Glauber dynamics of the Ising ferromagnet in a field on the pyrochlore lattice

Every site of the pyrochlore lattice (each site has 6 neighbours) has a spin + or −. A configuration's weight has a factor 3/2 per bond with equal spins and 5 per +. At rate 1 each site is redrawn given the rest. Bound the generator's least nonzero decay rate Δ, for all large periodic systems whose sides are multiples of 6 cells.

All bounds and ranges are rounded outwards (lower limits down, upper ones up). The percentage width comes from the printed bounds.

Dobrushin's bound. A one-site difference between two coupled copies heals at rate 1. It spreads to a neighbour no faster than its influence, the total variation by which it changes that neighbour's law. So Δ ≥ 1 − Σ influence. Throughout, outside neighbours are treated as independent, even if shared or adjacent, which only adds cases. A site's law, as one neighbour (the partner) changes, with one row for each value of its odds:
other neighbours | odds +:− without the partner | P(+) if the partner is +, − | influence (decimals rounded up)
+++++ | 1215:32 | 3645/3709, 405/421 | 0.0208
++++− | 135:8 | 405/421, 45/49 | 900/20629
+++−− | 15:2 | 45/49, 5/6 | 25/294
++−−− | 10:3 | 5/6, 20/29 | 25/174
+−−−− | 40:27 | 20/29, 80/161 | 900/4669
−−−−− | 160:243 | 80/161, 320/1049 | 0.1919
With the largest influences rounded up, 1 − (6·0.1928) is about −0.16, so it fails.

Pairs. Minus the generator is a sum H of projectors hₓ = 1 − (conditional average over site x), which commute unless adjacent, so H² ≥ H + Σ{h,h′} over bonds. Also {h,h′} ≥ −c(h + h′), with c the two sites' maximal correlation given the rest. The largest distinct values:
their odds without each other | joint weights | c²
40:27, 40:27 | [[1600,720], [720,729]] | 648000²/(2320·1449·2320·1449) = 0.03716
So the largest c equals the largest influence, and this gains nothing on Dobrushin.

The coefficient of h may depend on the other sites, which h leaves alone. An exact check shows {h,h′} + ah + a′h′ ≥ 0 with these a, listed by the site's odds without its partner, for partner +, −:
1215:32 → 0.11, −0.035; 135:8 → 0.139, −0.036; 160:243 → 0.608, 0.11; 15:2 → 0.183, −0.032; 40:27 → 0.375, 0.011; 10:3 → 0.252, −0.022
Over its bonds, a site's a add up to 6·0.11 = 0.66 amid ++++++; −0.035 + 5·0.139 = 0.66 amid +++++−; −2·0.036 + 4·0.183 = 0.66 amid ++++−−; −3·0.032 + 3·0.252 = 0.66 amid +++−−−; 2·0.375 − 4·0.022 = 0.662 amid ++−−−−; 0.608 + 5·0.011 = 0.663 amid +−−−−−; 6·0.11 = 0.66 amid −−−−−−. The largest possible sum is 0.663, so Δ ≥ 0.337.

Clusters. A semidefinite program shares the products in H² among the bonds and the connected sets of k sites, so that each set's Σb{h,h′} + Σah is ≥ 0 for every boundary. Then Δ ≥ 1 − Σa, summed over the sets that contain a site.
k | shapes | boundary cases | Δ ≥ (each a constant) | Δ ≥ (each a depends on the neighbours) | unknowns in the latter | seconds
2 | 1 | 21 | fails (≈ −0.16) | 0.342 | 12 | 0.05
3 | 2 | 161 | fails (≈ −0.15) | 0.463 | 57 | 0.4
4 | 3 | 881 | fails (≈ −0.041) | 0.568 | 125 | 12
Without the positive products of non-neighbours, k = 4 gives 0.462.

Upper bound. Δ ≤ ⟨H²⟩/⟨H⟩ for any test function. Take Σεₓuₓ, with u = 1, −1 on +, − and ε of one sign. With dₓ = hₓuₓ, the ratio is 1 + 2Σ_bonds Re(ε*ε′)⟨dd′⟩/Σ_sites |ε|²⟨d²⟩. Each average lies between its extremes over all boundary conditions of a surrounding patch:
patch | ⟨d²⟩ | ⟨dd′⟩ | Δ ≤
10 sites (0.02 s) | 0.077 to 0.237 | −0.0182 to −0.0018 | 0.955
14 sites (0.03 s) | 0.077 to 0.192 | −0.0115 to −0.0018 | 0.944
20 sites (0.7 s) | 0.077 to 0.128 | −0.00673 to −0.00188 | 0.912
Per cell, the last is 1 + (−24·0.00188)/(4·0.128). So 0.568 ≤ Δ ≤ 0.912, a width of 38% of the upper bound.